Temple's bound with a proved gap for a C₈H₆ hydrocarbon with one triangle and one hexagon in the Hubbard model

The molecule is C₈H₆, with the SMILES C=C1C=CC2=CC2=C1. Its eight carbons, numbered in that order, have one π orbital each, and the nine bonds are 1–2–…–8, 2–8 and 5–7. The Hamiltonian is H = −t Σ hᵢⱼ + U Σ nᵢ↑nᵢ↓, where hᵢⱼ = Σσ (c†ᵢσ cⱼσ + h.c.) hops along a bond. Here t = 1 and U = 1, so energies are in units of t.

With eight π electrons and total spin 1, this finite lattice model has 2,352 multiplets, with energies E₀ ≤ E₁ ≤ …. We bound E₀ from both sides, using only products of the Hamiltonian with vectors.

Bounds are rounded outwards: lower ones (including Temple's ρ) down, and upper ones (the mean energies) up. Differences and percentages come from the printed numbers.

Temple's inequality says that a state with mean energy m and variance σ² gives E₀ ≥ m − σ²/(ρ − m), provided that m < ρ ≤ E₁. It follows from ⟨(H − E₀)(H − ρ)⟩ ≥ 0. A Ritz value for E₁ is an upper bound, so it can't serve as ρ. But the repulsion is positive, so no level Eⱼ falls as U grows, and at U = 0 all are known. The Hückel levels are −2.4384, −1.6519, −1.0482, −0.1256, 0.5174, 1.2019, 1.4435 and 2.1012. Listing their occupations from the lowest up, the free triplets begin:

level | occupations | energy
E₀ | 22211 | −9.8852
E₁ | 222101 | −9.2007
E₂ | 22121 | −8.9626
E₃ | 2221001 | −8.9591
E₄ | 222011 | −8.5577
E₅ | 21221 | −8.3589
E₆ | 22112 | −8.3196
E₇ | 2220101 | −8.3161
E₈ | 22210001 | −8.3014
E₉ | 221201 | −8.2781
E₁₀ | 2212001 | −8.0365
E₁₁ | 21212 | −7.7159
E₁₂ | 212201 | −7.6744
E₁₃ | 22201001 | −7.6584
E₁₄–E₁₆ | 221111 | −7.6351
E₁₇ | 2220011 | −7.6316
E₁₈ | 12221 | −7.5724
E₁₉ | 2122001 | −7.4328
E₂₀–E₂₂ | 2211101 | −7.3935
E₂₃ | 22120001 | −7.3788
E₂₄–E₂₆ | 212111 | −7.0314

The free E₁ gives ρ = −9.201, but at U = 1 the best trial state has m = −8.178415, which is above it. So start from E₂₄ ≥ −7.032 and raise U in steps, with the start and the steps planned from the numerical low spectrum up to the final U. Eⱼ ≥ x means that at most j levels lie below x, so finding i of them in a window under x leaves at most j − i below the window, there and at all larger U. Residuals verify each value to 10⁻⁴ (0.06 s in all, without the planning).

U | known | eigenvalues found below that | conclusion
0.15 | E₂₄ ≥ −7.032 | −7.0881, −7.1015, −7.1104, −7.1288, −7.1414, −7.2775, −7.3401, −7.3473, −7.3523, −7.3652, −7.3769, −7.3900, −7.4351 | E₁₁ ≥ −7.436
0.3 | E₁₁ ≥ −7.436 | −7.4778 | E₁₀ ≥ −7.478
0.4 | E₁₀ ≥ −7.478 | −7.5032, −7.5550, −7.5738, −7.6038, −7.6129 | E₅ ≥ −7.613
0.5 | E₅ ≥ −7.613 | −7.6267 | E₄ ≥ −7.627
0.7 | E₄ ≥ −7.627 | −7.6930, −7.73391 | E₂ ≥ −7.735
0.8 | E₂ ≥ −7.735 | −7.8116 | E₁ ≥ −7.812

So ρ = −7.812 is valid at U = 1, whereas such a chain from E₁₁ or E₁₉ is estimated to end near −8.06 or −7.98. The trial states are Lanczos vectors grown from the free ground triplet, which has Σ⟨nᵢ↑nᵢ↓⟩ = 0.140 + 0.247 + 0.299 + 0.328 + 0.192 + 0.194 + 0.174 + 0.251 = 1.825, and so m ≈ −9.8852 + 1×1.825. The tridiagonal matrix begins with −8.06, −2.49, −2.05, 0.94, 0.19 on its diagonal and 0.75, 2.04, 3.21, 4.38 beside it. Lehmann's bound is Temple's for the vector of the same Krylov space that makes it highest. Widths are shares of the 0.118 that m gains in all.

Lanczos steps | m ≥ E₀ | σ² | ρ − m | Temple | width | Lehmann | width
0 | −8.060 | 0.5584 | 0.248 | −10.32 | 1915% | −10.32 | 1915%
1 | −8.158 | 0.0714 | 0.346 | −8.37 | 180% | −8.35 | 163%
2 | −8.1718 | 0.0251 | 0.3598 | −8.242 | 59% | −8.221 | 42%
3 | −8.175 | 0.00924 | 0.363 | −8.201 | 22% | −8.192 | 14%
4 | −8.1769 | 0.00504 | 0.3649 | −8.191 | 12% | −8.1841 | 6.1%
6 | −8.1780 | 0.00145 | 0.3660 | −8.1820 | 3.4% | −8.1798 | 1.5%
8 | −8.17833 | 0.000308 | 0.36633 | −8.17918 | 0.72% | −8.17873 | 0.34%
10 | −8.178399 | 0.000071 | 0.366399 | −8.17860 | 0.17% | −8.178489 | 0.076%
12 | −8.178415 | 0.0000165 | 0.366415 | −8.178461 | 0.039% | −8.178436 | 0.018%

Taking E₀ ≈ −8.178415, after one step the upper bound is off by 0.020 and Temple's by 0.19. The inequality allows the admixed states to sit at ρ, 0.366 above E₀, while their typical excitation energy σ²/(m − E₀) is 0.0714/0.020 ≈ 3.6. The numerical E₁ ≈ −7.493 in place of ρ would narrow Temple's last bracket by a factor of 1.87. Temple's last bound is −8.178461, and Lehmann's best gives −8.178436 ≤ E₀ ≤ −8.178415. This triplet is nondegenerate, with the next at least 0.366415 higher.